Where Temple's bound loses for ¹Σ⁺, ³Σ⁺ and ³Π in LiHeH⁴⁺ (line, R = 2 bohr)

Two electrons move in the continuum around fixed nuclei: Li, H and He lie on a line in that order, with spacing R, where R = 2. In atomic units Ĥ = h₁ + h₂ + 1/r₁₂, with h = −∇²/2 − 3/r_Li − 1/r_H − 2/r_He. Energies omit the nuclear repulsion, 2/2 + 3/2 + 6/4 = 4. The point group is C∞v, of whose rotations about the z axis only multiples of 45° are used to sort the states. In each of the sectors ¹Σ⁺ (totally symmetric), ³Σ⁺ and ³Π (transforming like x), the levels are E₀ ≤ E₁ ≤ …, with each multiplet counted once. How is a trial function's residual spread over kinetic energy, and what does weighting it gain?

Bounds are rounded outwards (lower ones and ρ down, upper ones up), and gaps and percentages come from the printed numbers. Gaps, w and w·m are rounded up, and shares of ‖r‖² down.

Certified lower bounds on the levels of h include −5.506 (1σ), −3.302 (2σ), −2.756 (3σ), −2.102 (1π), −1.870 (4σ), −1.689 (2π) and −1.268 (3π). Their sums bound the levels of Ĥ, as the repulsion is positive. Bazley's projection, 1/r₁₂ ≥ (Q r₁₂ Q)⁻¹ with Q spanned by the pairs of 26 orbitals, restores part of it:

sector | some low configurations without repulsion | Bazley's E₀ ≥ | Bazley's E₁ ≥
¹Σ⁺ | (1σ)² −11.012, 1σ 2σ −8.808, 1σ 3σ −8.262 | −9.453 | −8.537
³Σ⁺ | 1σ 2σ −8.808, 1σ 3σ −8.262, 1σ 4σ −7.376 | −8.538 | −7.748
³Π | 1σ 1π −7.608, 1σ 2π −7.195, 1σ 3π −6.774 | −7.055 | −6.810

For a normalized ψ of K symmetrized correlated Gaussians, λ = ⟨Ĥ⟩ is an upper bound and r = (Ĥ − λ)ψ is the residual. If λ < ρ ≤ E₁, then (Ĥ − E₀)(Ĥ − ρ) ≥ 0, which gives Temple's E₀ ≥ λ − ‖r‖²/(ρ − λ). Even with half its kinetic energy, h is certified to stay above −11.9. So with T the electrons' kinetic energy and any s > 0, Ĥ + c ≥ (T + s)/2 for c = 23.8 + s/2. Dividing the product by Ĥ + c discounts the residual's short wavelengths, and gives the weighted bound E₀ ≥ λ − μ(ρ + c)/(ρ − λ) for a certified μ ≥ 2⟨r|(T + s)⁻¹|r⟩. Both norms are rounded up far enough to cover the rounding of λ.

Both norms come from m(t) = ⟨r|exp(−tT)|r⟩, in which kinetic energies above about 1/t are damped: ‖r‖² = m(0), and μ must be at least 2∫exp(−st)m(t)dt over t > 0. That integrand is convex, so trapezoids overestimate it, and any μ ≥ Σ w·m will do. The weight w is exp(−st) times the lengths of the intervals beside t, with 2/s for the unbounded one. Each sector's first table has m for several bases, and that sum for the largest, all rounded up. Its second compares some smaller bases' gaps with their error, estimated by the height δ of their λ above the best one.

¹Σ⁺ has ρ = −8.537, s = 5 and c = 26.3:

t | m, K = 8 | m, K = 32 | m, K = 128 | w | w·m
0 | 13.1 | 2.67 | 0.432 | 1.00×10⁻⁶ | 4.32×10⁻⁷
1×10⁻⁶ | not computed | not computed | 0.0272 | 5.00×10⁻⁶ | 1.36×10⁻⁷
5×10⁻⁶ | not computed | not computed | 0.00808 | 1.90×10⁻⁵ | 1.54×10⁻⁷
2×10⁻⁵ | not computed | 0.328 | 0.00295 | 9.50×10⁻⁵ | 2.81×10⁻⁷
0.0001 | 5.24 | 0.103 | 0.000805 | 0.000480 | 3.87×10⁻⁷
0.0005 | 1.90 | 0.0296 | 0.000199 | 0.00190 | 3.79×10⁻⁷
0.002 | 0.711 | 0.00910 | 5.54×10⁻⁵ | 0.00941 | 5.22×10⁻⁷
0.01 | 0.152 | 0.00187 | 1.05×10⁻⁵ | 0.0457 | 4.80×10⁻⁷
0.05 | 0.0237 | 0.000366 | 1.57×10⁻⁶ | 0.148 | 2.33×10⁻⁷
0.2 | 0.00491 | 6.57×10⁻⁵ | 2.32×10⁻⁷ | 0.203 | 4.71×10⁻⁸

The sum is at most 3.06×10⁻⁶. With μ = 3.06×10⁻⁶ and λ = −9.2977182 the gap is 3.06×10⁻⁶·17.763/0.7607182 ≤ 0.0000715, against Temple's 0.432/0.7607182 ≤ 0.568. So E₀ ∈ [−9.2977897, −9.2977182].

K | λ | δ | ‖r‖² | μ | Temple gap/δ | weighted gap/δ
2 | −9.100 | 0.198 | 35.8 | 0.398 | 321 | 63
4 | −9.247 | 0.0507 | 23.0 | 0.109 | 639 | 54
8 | −9.286 | 0.0117 | 13.1 | 0.0257 | 1495 | 52
16 | −9.2961 | 0.00162 | 5.84 | 0.00312 | 4749 | 45

³Σ⁺ has ρ = −7.748, s = 5 and c = 26.3:

t | m, K = 16 | m, K = 64 | m, K = 256 | w | w·m
0 | 7.99 | 1.29 | 0.259 | 1.00×10⁻⁶ | 2.59×10⁻⁷
1×10⁻⁶ | not computed | not computed | 0.00870 | 5.00×10⁻⁶ | 4.35×10⁻⁸
5×10⁻⁶ | not computed | 0.288 | 0.00184 | 1.90×10⁻⁵ | 3.50×10⁻⁸
2×10⁻⁵ | not computed | 0.109 | 0.000689 | 9.50×10⁻⁵ | 6.55×10⁻⁸
0.0001 | 2.76 | 0.0288 | 0.000243 | 0.000480 | 1.17×10⁻⁷
0.0005 | 0.902 | 0.00841 | 0.000102 | 0.00190 | 1.94×10⁻⁷
0.002 | 0.271 | 0.00281 | 4.18×10⁻⁵ | 0.00941 | 3.94×10⁻⁷
0.01 | 0.0585 | 0.000746 | 9.93×10⁻⁶ | 0.0457 | 4.54×10⁻⁷
0.05 | 0.0112 | 0.000146 | 1.35×10⁻⁶ | 0.148 | 2.00×10⁻⁷
0.2 | 0.00271 | 2.33×10⁻⁵ | 1.53×10⁻⁷ | 0.203 | 3.11×10⁻⁸

The sum is at most 1.80×10⁻⁶. With μ = 1.80×10⁻⁶ and λ = −8.5351660 the gap is 1.80×10⁻⁶·18.552/0.7871660 ≤ 0.0000425, against Temple's 0.259/0.7871660 ≤ 0.330. So E₀ ∈ [−8.5352085, −8.5351660].

K | λ | δ | ‖r‖² | μ | Temple gap/δ | weighted gap/δ
2 | −8.087 | 0.448 | 27.7 | 0.596 | 182 | 73
4 | −8.408 | 0.127 | 21.0 | 0.194 | 251 | 43
8 | −8.502 | 0.0332 | 13.7 | 0.0499 | 547 | 37
16 | −8.5297 | 0.00547 | 7.99 | 0.0113 | 1869 | 49

³Π has ρ = −6.81, s = 5 and c = 26.3 (its Gaussians also reach ³Φ, which Bazley's bound puts above −6.616):

t | m, K = 16 | m, K = 64 | m, K = 256 | w | w·m
0 | 6.42 | 1.42 | 0.528 | 5.00×10⁻⁶ | 2.64×10⁻⁶
5×10⁻⁶ | not computed | not computed | 0.0198 | 2.00×10⁻⁵ | 3.96×10⁻⁷
2×10⁻⁵ | not computed | 0.179 | 0.00709 | 9.50×10⁻⁵ | 6.74×10⁻⁷
0.0001 | 1.99 | 0.0628 | 0.00230 | 0.000480 | 1.11×10⁻⁶
0.0005 | 0.655 | 0.0168 | 0.000727 | 0.00190 | 1.39×10⁻⁶
0.002 | 0.234 | 0.00569 | 0.000284 | 0.00941 | 2.68×10⁻⁶
0.01 | 0.0612 | 0.00183 | 9.68×10⁻⁵ | 0.0457 | 4.43×10⁻⁶
0.05 | 0.0169 | 0.000392 | 2.87×10⁻⁵ | 0.148 | 4.25×10⁻⁶
0.2 | 0.00387 | 7.34×10⁻⁵ | 6.23×10⁻⁶ | 0.203 | 1.27×10⁻⁶

The sum is at most 1.89×10⁻⁵. With μ = 1.89×10⁻⁵ and λ = −7.04626 the gap is 1.89×10⁻⁵·19.49/0.23626 ≤ 0.00156, against Temple's 0.528/0.23626 ≤ 2.24. So E₀ ∈ [−7.04782, −7.04626].

K | λ | δ | ‖r‖² | μ | Temple gap/δ | weighted gap/δ
2 | −6.823 | 0.223 | 23.2 | 0.313 | 8003 | 2104
4 | −6.954 | 0.0923 | 16.5 | 0.0977 | 1241 | 143
8 | −7.015 | 0.0313 | 9.73 | 0.0397 | 1516 | 121

At most 2.72 m(t) of ‖r‖² can lie at kinetic energies T < 1/t, so the rest lies higher. That share is shown for the largest basis, using a lower bound on its ‖r‖². The table also gives the factors by which the error and the two norms fall as K grows, and the enclosure's width relative to the ionization energy (the ion's ground energy, from a separate trial function, less this level's upper bound: −5.505 + 9.297 = 3.792 for ¹Σ⁺, −5.505 + 8.535 = 3.030 for ³Σ⁺, −5.505 + 7.046 = 1.541 for ³Π).

sector | share of ‖r‖² | K | δ falls by | μ by | ‖r‖² by | width | seconds for the largest basis
¹Σ⁺ | 1 − 2.72·0.0272/0.431 ≥ 82% at T > 1000000 | 4 → 16 | 31 | 35 | 3.9 | 0.0019% | 11
³Σ⁺ | 1 − 2.72·0.00870/0.258 ≥ 90% at T > 1000000 | 4 → 16 | 23 | 17 | 2.6 | 0.0014% | 36
³Π | 1 − 2.72·0.0198/0.526 ≥ 89% at T > 200000 | 2 → 8 | 7.1 | 7.9 | 2.4 | 0.10% | 58